The order of the low levels of BHeH⁶⁺ (line, R = 1 bohr)

Two electrons move in the continuum around fixed nuclei: He, B and H lie on a line in that order, with spacing R, where R = 1. In atomic units Ĥ = h₁ + h₂ + 1/r₁₂, with h = −∇²/2 − 2/r_He − 5/r_B − 1/r_H. Energies omit the nuclear repulsion, 5/1 + 10/1 + 2/2 = 16. The point group is C∞v, of whose rotations about the z axis only multiples of 45° are used to sort the states. Levels are numbered 1¹Σ⁺, 2¹Σ⁺, … in each sector. How much of their order can be proved?

Bounds are rounded outwards (lower ones down, upper ones up). Gaps come from the printed numbers.

The states of h below −2.6 are counted by the eigenvalues above 1 of its Birman–Schwinger kernel. Expanding that in 1518 Sturmians, with a bound on the rest, shows that eigenvalue number 15 is at most 0.947, so there are only 14: 6×σ + 3×π + δ. Gaussian orbitals |i⟩ approximate those, and 6×σ + 3×π + δ more allow for correlation. Bounds on their residuals prove h ≥ Σ eᵢ|i⟩⟨i| − 2.6(1 − P), where P projects on all 28. These are the main ones used below, with their radius about the centre of charge, their mean inverse distance from each kind of centre (which shows where they sit) and their e:

orbital | √⟨r²⟩ | ⟨1/r_He⟩ | ⟨1/r_B⟩ | ⟨1/r_H⟩ | e
1σ | 0.366 | 1.01 | 4.99 | 0.99 | −15.511
2σ | 0.926 | 2.24 | 1.31 | 0.65 | −7.263
3σ | 1.15 | 0.67 | 1.40 | 1.58 | −5.733
1π | 0.954 | 0.89 | 1.39 | 0.80 | −5.608
4σ | 1.3 | 1.14 | 1.00 | 0.81 | −4.004
2π | 1.5 | 0.83 | 0.80 | 0.69 | −3.423
5σ | 1.8 | 0.87 | 0.78 | 0.60 | −3.325

Without repulsion a configuration has its bare energy, the sum of its e. A state with an electron outside P is only known to lie above −15.511 − 2.6 = −18.111, a ceiling on every bound from these orbitals. Bazley's projection restores part of the repulsion: by Cauchy–Schwarz, 1/r₁₂ is at least the operator that is (Q r₁₂ Q)⁻¹ on a set Q of configurations and 0 elsewhere, so that replacement lowers every level. Here Q holds all 784 products, and the true Ĥ in the same space gives upper bounds (13 s). Each gap is relative to the level's distance below the one-electron ion at −15.508.

level | leading configuration (uncertified) | its bare energy | lower | upper | gap
1¹Σ⁺ | (1σ)² 98% | −15.511 − 15.511 = −31.022 | −28.300 | −28.044 | 2.0%
1³Σ⁺ | 1σ 2σ 99% | −15.511 − 7.263 = −22.774 | −21.685 | −21.670 | 0.24%
2¹Σ⁺ | 1σ 2σ 98% | −15.511 − 7.263 = −22.774 | −21.549 | −21.505 | 0.73%
2³Σ⁺ | 1σ 3σ 98% | −15.511 − 5.733 = −21.244 | −20.200 | −20.180 | 0.43%
3¹Σ⁺ | 1σ 3σ 96% | −15.511 − 5.733 = −21.244 | −20.044 | −19.977 | 1.5%
1³Π | 1σ 1π 98% | −15.511 − 5.608 = −21.119 | −19.956 | −19.934 | 0.50%
1¹Π | 1σ 1π 96% | −15.511 − 5.608 = −21.119 | −19.834 | −19.785 | 1.1%
3³Σ⁺ | 1σ 4σ 98% | −15.511 − 4.004 = −19.515 | −18.655 | −18.624 | 0.99%
4¹Σ⁺ | 1σ 4σ 94% | −15.511 − 4.004 = −19.515 | −18.620 | −18.579 | 1.3%
2³Π | 1σ 2π over 99% | −15.511 − 3.423 = −18.934 | −18.196 | −18.160 | 1.4%
2¹Π | 1σ 2π 98% | −15.511 − 3.423 = −18.934 | −18.189 | −18.149 | 1.5%
4³Σ⁺ | 1σ 5σ 96% | −15.511 − 3.325 = −18.836 | −18.180 | −18.151 | 1.1%

The same calculation puts every other level at −18.129 or above, so exactly 4·1 + 2·2 + 4·3 + 2·6 = 32 states lie lower, counting each level's spin and spatial degeneracy. The proved order is 1¹Σ⁺ < 1³Σ⁺ < 2¹Σ⁺ < 2³Σ⁺ < 3¹Σ⁺ < 1³Π < 1¹Π < 3³Σ⁺ < 4¹Σ⁺ < {2³Π, 2¹Π, 4³Σ⁺}, with overlapping enclosures in braces.

Separate Temple–Lehmann bounds with correlated Gaussians narrow 1¹Σ⁺ to [−28.0561702, −28.0561132], 1³Σ⁺ to [−21.672088, −21.671788], 2¹Σ⁺ to [−21.50911, −21.50866], 3¹Σ⁺ to [−19.98981, −19.98883] and 1³Π to [−19.938778, −19.938111].

Where one configuration makes up at least half of both a triplet and a singlet of the same symmetry, the best of these enclosures test Hund's rule. The means are those of the pure configuration in each spin:

configuration | levels | ⟨r₁₂⟩ | ⟨1/r₁₂⟩ | singlet − triplet | lower level
1σ 2σ | 1³Σ⁺, 2¹Σ⁺ | 1.02, 0.967 | 1.13, 1.33 | [0.162678, 0.163428] | triplet
1σ 3σ | 2³Σ⁺, 3¹Σ⁺ | 1.07, 1.04 | 1.09, 1.34 | [0.19019, 0.21117] | triplet
1σ 1π | 1³Π, 1¹Π | 0.968, 0.903 | 1.23, 1.45 | [0.104111, 0.153778] | triplet
1σ 4σ | 3³Σ⁺, 4¹Σ⁺ | 1.29, 1.28 | 0.914, 0.991 | [0.004, 0.076] | triplet
1σ 2π | 2³Π, 2¹Π | 1.48, 1.48 | 0.786, 0.802 | [−0.029, 0.047] | undecided